Temple and Schur bounds for Fe₃ as a sulfide-bridged linear trimer

All 3 sites are Fe²⁺ (s = 2). H = Σ J Sᵢ·Sⱼ over 3 bonds (model values, cm⁻¹):
J = 100 on 2–3
J = 80 on 1–2
J = 50 on 1–3
Bound E(S), the lowest energy of total spin S, and find the ground state's spin.

Bounds are rounded outwards (lower ones down, upper ones up), and the squared elements w and the terms of Schur's sum are rounded up. Errors and differences come from the printed numbers.

With S(…) summing spins, H is H₀ = 50 S₁·S₃ + 80 S(1,3)·S₂ plus V = 20 S₂·S₃. If S(1,3) has spin a, H₀ has Kambe's levels ε = −15 a(a+1) + 40 S(S+1) − 540. Also 20 S₂·S₃ ≥ −20×2×(2 + 1) = −120.

By Weyl, a sector's nth level is at least its nth ε − 120; ρ is this bound for n = 2. Its first Kambe state has ⟨H⟩ = η ≥ E, where each bond of V adds J × projection factors × the dot product of the groups it joins. V's squared elements w to other states follow from 6j symbols, and only nonzero ones are listed. Temple gives E ≥ η − Σw/(ρ − η) if η < ρ. The Schur complement gives E ≥ L if L < ρ and Σ w/(ε − 120 − L) ≤ η − L.

S = 1, 3 multiplets: a = 3 at ε = −640, 2 at −550, 1 at −490.
  η = −640 + 20×(1/2)×(−8) = −720, and ρ = −670.
  To a = 2 at −550: w = 20²×8/5 = 640
  Temple: E ≥ −720 − 640/50 ≥ −732.80.
  Schur: L = −730.57 works, as 640/60.57 ≤ 10.567 ≤ 10.57.

S = 2, 5 multiplets: a = 4 at ε = −600, 3 at −480, 2 at −390, 1 at −330, …
  η = −600 + 20×(1/2)×(−10) = −700, and ρ = −600.
  To a = 3 at −480: w = 20²×9/7 < 514.3
  Temple: E ≥ −700 − 514.3/100 ≥ −705.15.
  Schur: L = −704.91 works, as 514.3/104.91 ≤ 4.903 ≤ 4.91.

S = 0, 1 multiplet: a = 2 at ε = −630.
  η = −630 + 20×(1/2)×(−6) = −690, which is E.

Diagonalization certifies −725.368 ≤ E(1) ≤ −725.367. Errors from that upper end, relative to η − E ≈ −720 + 725.367 = 5.367, with Schur and Ritz keeping the lowest Kambe states exactly:
  Weyl: ≥ −760 (645%)
  Temple: ≥ −732.80 (138%)
  1 state: ≥ −730.57 (96.9%), ≤ −720 (100%)
  2 states: ≥ −725.59 (4.2%), ≤ −725.11 (4.8%)
Second-order perturbation theory, −720 − 640/90 ≈ −727.11, is too low by 32% of η − E.

For other spins Weyl gives E(3) ≥ −480 from a = 4, E(4) ≥ −160 from a = 4, E(5) ≥ 240 from a = 4, and no less for the rest. So S = 1 is lowest, by between −704.91 + 725.367 = 20.457 and −700 + 725.368 = 25.368 cm⁻¹.